Heat-bath dynamics of the paths of a 3-state Markov chain

A doubly infinite sequence of the letters a, b, c is a stationary Markov chain, whose transition matrix is [[3,2,1], [4,1,1], [1,4,1]]/6. At rate 1 each site is redrawn given all the others. Bound the generator's gap Δ in equilibrium.

All bounds are rounded outwards (lower ones down, upper ones up). The percentage width comes from the printed bounds, as does the percentage after “at least”, which is rounded down.

Minus the generator is H = Σhᵢ, with projectors hᵢ = 1 − (conditional average over site i). In each context, with a dot for that site, the odds of a:b:c are
9:8:1 in a·a
3:1:2 in a·b
3:2:1 in a·c
12:4:1 in b·a
8:1:4 in b·b
4:1:1 in b·c
3:16:1 in c·a
1:2:2 in c·b
1:4:1 in c·c

Path coupling gives Δ ≥ κ if a one-site difference between two copies always heals faster, by κ, than it spreads. The difference heals at rate 1, and spreads at the total variation by which it shifts a neighbour's law. When the site beyond is a, b, c, that is:
difference | left | right | worst total
a/b | 5/18, 55/221, 2/5 | 32/153, 3/26, 1/6 | 466/765
a/c | 1/9, 11/102, 2/15 | 16/45, 3/10, 1/3 | 22/45
b/c | 1/6, 11/78, 4/15 | 48/85, 27/65, 1/2 | 212/255
So κ = 1 − 212/255 = 43/255.

On 2 free sites (in parentheses) between fixed ones, the slowest blocks of H are
a(aa,ab,ac,ba,bb,bc,ca,cb,cc)a: characteristic polynomial x(x − 1)²(x − 2)⁴(340x² − 680x + 287), eigenvalues 0, 0.605, 1 (×2), 1.39, 2 (×4)
c(aa,ab,ac,ba,bb,bc,ca,cb,cc)a: eigenvalues 0, 0.545, 1 (×2), 1.45, 2 (×4)
c(aa,ab,ac,ba,bb,bc,ca,cb,cc)c: [[81,−20,−10,−48,0,0,−3,0,0], [−30,88,−10,0,−24,0,0,−24,0], [−30,−20,100,0,0,−40,0,0,−10], [−9,0,0,32,−10,−10,−3,0,0], [0,−12,0,−40,86,−10,0,−24,0], [0,0,−10,−40,−10,70,0,0,−10], [−9,0,0,−48,0,0,107,−40,−10], [0,−12,0,0,−24,0,−10,56,−10], [0,0,−10,0,0,−40,−10,−40,100]]/60, characteristic polynomial x(x − 1)²(x − 2)⁴(60x² − 120x + 49), eigenvalues 0, (30 − √165)/30, 1 (×2), (30 + √165)/30, 2 (×4)

A short certificate, checked exactly, is M = {h₁,h₂} + ΣᵢΣ_P aᵢ(P) Pᵢ ≥ 0, where h = ΣP, with one projector P for each context:
context | a₁, a₂ | 1 − Σa
a·a, b·c | 0.3, 0.42 | 0.28
a·b | 0.43, 0.29 | 0.28
a·c, b·b, c·c | 0.35, 0.37 | 0.28
b·a | 0.2, 0.52 | 0.28
c·a | 0.45, 0.27 | 0.28
c·b | 0.51, 0.21 | 0.28
The anticommutators have total weight 1 at distance 1, as in H², and farther terms commute and have products ≥ 0. So the translates of M add up to at most H² − 0.28H, and Δ ≥ 0.28.

The transfer matrix on a, b, c is [[3,2,1], [4,1,1], [1,4,1]]/6. From (6x + 1)x(x − 1) = 0 its top eigenvalue is 1, with left vector (3, 2, 1) and right (1, 1, 1). So P(aa) = 1/4, P(ab) = 1/6, P(ac) = 1/12, P(ba) = 2/9, P(bb) = 1/18, P(bc) = 1/18, P(ca) = 1/36, P(cb) = 1/9, P(cc) = 1/36.

Upper bounds. A test function Σₓe^(ikx)uₓ gives Δ ≤ f/S, its Dirichlet form over its variance, per site. Below, [w] is 1 where the string w occurs and 0 elsewhere. For u = [b] at k = π, f sums probability × rate × |change|² over one direction of each move that contributes: a(b→a) 1/6 × 1/2 × 1; a(c→b)a 1/72 × 4/9 × 1; a(c→b)b 1/18 × 1/6 × 1; a(c→b)c 1/72 × 1/3 × 1; b(b→a)a 1/27 × 12/17 × 1; b(b→a)b 1/108 × 8/13 × 1; b(b→a)c 1/108 × 2/3 × 1; b(c→b)a 1/108 × 4/17 × 1; b(c→b)b 1/27 × 1/13 × 1; b(c→b)c 1/108 × 1/6 × 1; c(b→a)a 2/27 × 3/20 × 1; c(b→a)b 1/54 × 1/5 × 1; c(b→a)c 1/54 × 1/6 × 1; c(c→b)a 1/216 × 4/5 × 1; c(c→b)b 1/54 × 2/5 × 1; c(c→b)c 1/216 × 2/3 × 1. S is the Fourier sum of the covariances at all distances. The best few distinct bounds from each length of string, with k the best multiple of π/2 or π/3 for each u:
u | mean | covariance at distance 0, 1, … | k | S | f | Δ ≤
[b] | 1/3 | 2/9, −1/18, 1/108 | π | 16/45 | 0.180 | 0.507
[a] − [b] | 1/6 | 29/36, −1/9, 1/54 | π | 193/180 | 0.680 | 0.635
[a] − [c] | 1/3 | 5/9, 1/18, −1/108 | 0 | 41/63 | 0.509 | 0.783
[b] − [c] | 1/6 | 17/36, −1/9, 1/54 | π | 133/180 | 0.3849 | 0.521
[ab] | 1/6 | 5/36, −1/36, 1/108 | π | 13/60 | 1099/5265 | 0.964
[ba] | 2/9 | 14/81, −4/81, 0 | π | 22/81 | 2294/9945 | 0.850
[aba] | 1/9 | 8/81, −1/81, 1/81 | π | 4/27 | 0.169 | 1.15
[cba] | 2/27 | 50/729, −4/729, −4/729 | π | 50/729 | 0.0784 | 1.15
Optimizing u on 2, 3, 4, 5 sites (6, 18, 54, 162 parameters, 0.1 s) gives Δ ≤ 0.4878, 0.485297, 0.485279, 0.485279 at k = π.

Lower bounds. Let εₘ be the least nonzero level of m consecutive terms with the worst fixed boundary. Terms more than 1 apart commute, so their products are ≥ 0, and ‖h‖ ≤ 1. Squaring the block and adding its translates, as Knabe did, then gives Δ ≥ (mεₘ − 1)/(m − 1). Gosset and Mozgunov's weights j(m + 1 − j) on the terms give (35/32)(ε₅ − 1/7) at m = 5. More flexibly, a semidefinite program makes Σᵢⱼhᵢhⱼ/(m − |i − j|) − γΣhᵢ/m + Y⊗1 − 1⊗Y ≥ 0 on the block, where Y acts on the excited states of m − 1 terms, within each class of strings that they connect. Over all translates Y cancels and only distant products are missing, so H² ≥ γH and Δ ≥ γ.
m | largest matrix | εₘ ≥ | that boundary | Knabe | Gosset–Mozgunov | unknowns in Y | γ | seconds
2 | 9 | 0.5450 | c…a | 0.09 | 0.09 | 27 | 0.459 | 0.03
3 | 27 | 0.5218 | c…a | 0.2827 | 0.308 | 324 | 0.4841 | 0.09
4 | 81 | 0.5095 | c…a | 0.346 | 0.368 | 3159 | 0.485274 | 6
5 | 243 | 0.5030 | c…a | 0.378 | 0.393 | – | not run | 0.3

What mattered at m = 3. Each version of that inequality is limited by a worst block state (uncertified), whose products at distance 0, 1, … add up to about the best γ, in units of its energy. With Y = 0 it has 31, 51, 18% of its energy on successive terms, whereas Y forces equal shares.
version | % of its energy in the leading contexts | products by distance | γ
Y = 0 | b·a: 24, c·b: 22, a·a: 18, c·a: 16, the rest: 20 | 1.000, −0.718, 0.007 | 0.288
no products beyond distance 1 | a·a: 27, b·a: 18, a·b: 16, c·b: 10, the rest: 29 | 1.000, −0.536 | 0.463
full | a·a: 29, a·b: 16, b·a: 15, c·b: 9, the rest: 31 | 1.000, −0.521, 0.005 | 0.4841

So 0.485274 ≤ Δ ≤ 0.485279, a width of 0.0010% of the upper bound. The level ε₅ exceeds Δ by at least 3.6%.